Bounds on the width of the lowest band of a planar rotor in the potential 10 cos φ + 15 cos 2φ

A planar rotor has H = (n − g)² + V in units of its rotational constant, with V = 10 cos φ + 15 cos 2φ and n = −i d/dφ on functions of period 2π. A flux of g quanta threads its ring. V has local minima of −15.8 at φ ≈ ±1.74; a local maximum of 5.00 at φ = π; a local maximum of 25.0 at φ = 0. Bound the width of the lowest band, Δ, which is the ground energy at g = ½ minus that at g = 0.

Bounds, including derived ones, are rounded outwards (lower ones down, upper ones up). The relative width of Δ's interval comes from the printed numbers.

Gauging g away makes ψ periodic at g = 0 and antiperiodic at g = ½. Let E₀ be the lowest periodic level, and E₊ and E₋ the lowest even and odd antiperiodic ones, so that Δ = min(E₊, E₋) − E₀. In z = cos φ, V = 30z² + 10z − 15. Each of these states has the sign of a known function G, so μₜ = ∫zᵗ Gψ dφ are moments of a positive measure (Handy and Bessis). Write (H − E)Gh = GR, with primes for d/dz. Then ∫GRψ = 0 for h = zᵗ is their recursion, and their Hankel minors are nonnegative.
For E₀, with G = 1 and μ₀ = 1:
  R = (z² − 1)h″ + zh′ + (30z² + 10z − 15 − E)h
  30μₜ₊₂ + 10μₜ₊₁ + [(t² − 15) − E]μₜ − t(t − 1)μₜ₋₂ = 0
  μ₂ = (15 + E − 10μ₁)/30
  μ₃ = (−15 − E + 52μ₁ + 3Eμ₁)/90
  μ₄ = (825 + 88E + 3E² − 850μ₁ − 60Eμ₁)/2700
  μ₂ − μ₁² = (15 + E − 10μ₁ − 30μ₁²)/30 ≥ 0
For E₊, with G = cos(φ/2) and μ₀ = 1:
  R = (z² − 1)h″ + (2z − 1)h′ + (30z² + 10z − 14.75 − E)h
  30μₜ₊₂ + 10μₜ₊₁ + [0.25(4t² + 4t − 59) − E]μₜ − tμₜ₋₁ − t(t − 1)μₜ₋₂ = 0
  μ₂ = (59 + 4E − 40μ₁)/120
  μ₃ = (−47 − 4E + 193μ₁ + 12Eμ₁)/360
  μ₄ = (10955 + 1288E + 48E² − 9040μ₁ − 960Eμ₁)/43200
  μ₂ − μ₁² = (59 + 4E − 40μ₁ − 120μ₁²)/120 ≥ 0
For E₋, with G = sin(φ/2) and μ₀ = 1:
  R = (z² − 1)h″ + (2z + 1)h′ + (30z² + 10z − 14.75 − E)h
  30μₜ₊₂ + 10μₜ₊₁ + [0.25(4t² + 4t − 59) − E]μₜ + tμₜ₋₁ − t(t − 1)μₜ₋₂ = 0
  μ₂ = (59 + 4E − 40μ₁)/120
  μ₃ = (−71 − 4E + 193μ₁ + 12Eμ₁)/360
  μ₄ = (11915 + 1288E + 48E² − 14800μ₁ − 960Eμ₁)/43200
  μ₂ − μ₁² = (59 + 4E − 40μ₁ − 120μ₁²)/120 ≥ 0

An h with R > 0 contradicts this, and so excludes E. For G = 1 and E = −10.3,
  h = z⁶ + 1.6z⁵ − 2z⁴ − 2.3z³ + 2.4z² + 1.1z − 1.03
  h′ = 6z⁵ + 8z⁴ − 8z³ − 6.9z² + 4.8z + 1.1
  h″ = 30z⁴ + 32z³ − 24z² − 13.8z + 4.8
  R = 30z⁸ + 58z⁷ − 12.7z⁶ − 56.52z⁵ − 3.6z⁴ + 15.11z³ + 2.42z² − 0.57z + 0.041
R is positive for −1 < z < 1, with minimum 0.018 at z ≈ 0.0720. Here h changes sign at z ≈ 0.673. Kept only where h < 0, so that hR < 0, the test function is a trial state of energy below E, so E₀ < −10.3.
For G = sin(φ/2) and E = −11.5,
  h = z⁴ + 0.4z³ − 1.4z² − 0.2z + 0.73
  h′ = 4z³ + 1.2z² − 2.8z − 0.2
  h″ = 12z² + 2.4z − 2.8
  R = 30z⁶ + 22z⁵ − 21.25z⁴ − 12.5z³ + 5.25z² + 2.35z + 0.2275
R is positive for −1 < z < 1, with minimum 0.021 at z ≈ −0.168. As h > 0 too, the local energy E + R/h exceeds E, and E₋ > −11.5 (Barta).
The table has the best bounds found as more moments are used, each with an exactly checked h. Diagonalization guides the search for E.

moments up to | E₀ | E₊ | E₋ | Δ | seconds
z⁴ | [−14.1, 3.1] | [−14.3, 5.4] | [−13.7, −4.3] | ≤ 9.8 | 0.1
z⁶ | [−11.6, −8.1] | [−11.9, −8.6] | [−11.3, −9.7] | ≤ 1.9 | 0.1
z⁸ | [−11.02, −10.45] | [−10.94, −10.43] | [−10.83, −10.64] | ≤ 0.38 | 0.1
z¹⁰ | [−10.757, −10.682] | [−10.735, −10.687] | [−10.730, −10.710] | ≤ 0.047 | 0.1
z¹² | [−10.7257, −10.7194] | [−10.7105, −10.7074] | [−10.7234, −10.7217] | ≤ 0.004 | 0.1
z¹⁶ | [−10.722405, −10.722389] | [−10.7090712, −10.7090665] | [−10.7223567, −10.7223522] | [0.0000323, 0.0000528] | 0.2
z²⁰ | [−10.722397043, −10.722397031] | [−10.7090690564, −10.7090690540] | [−10.7223542413, −10.7223542377] | [0.0000427897, 0.0000428053] | 0.3

The last interval for Δ has a width of 3.6×10⁻⁴ times its midpoint. At g = ½ the ground state is odd about φ = 0 in this gauge, and the first excitation energy lies in [0.0132851813, 0.0132851873].

The same method gives Δ as the moment of inertia is scaled, with V and the unit of energy kept. The factors 2 and 3 were not tried, as diagonalization gives too small a Δ there.

factor | Δ
0.5 | [0.00277916, 0.00278008]
1 | [0.0000427897, 0.0000428053]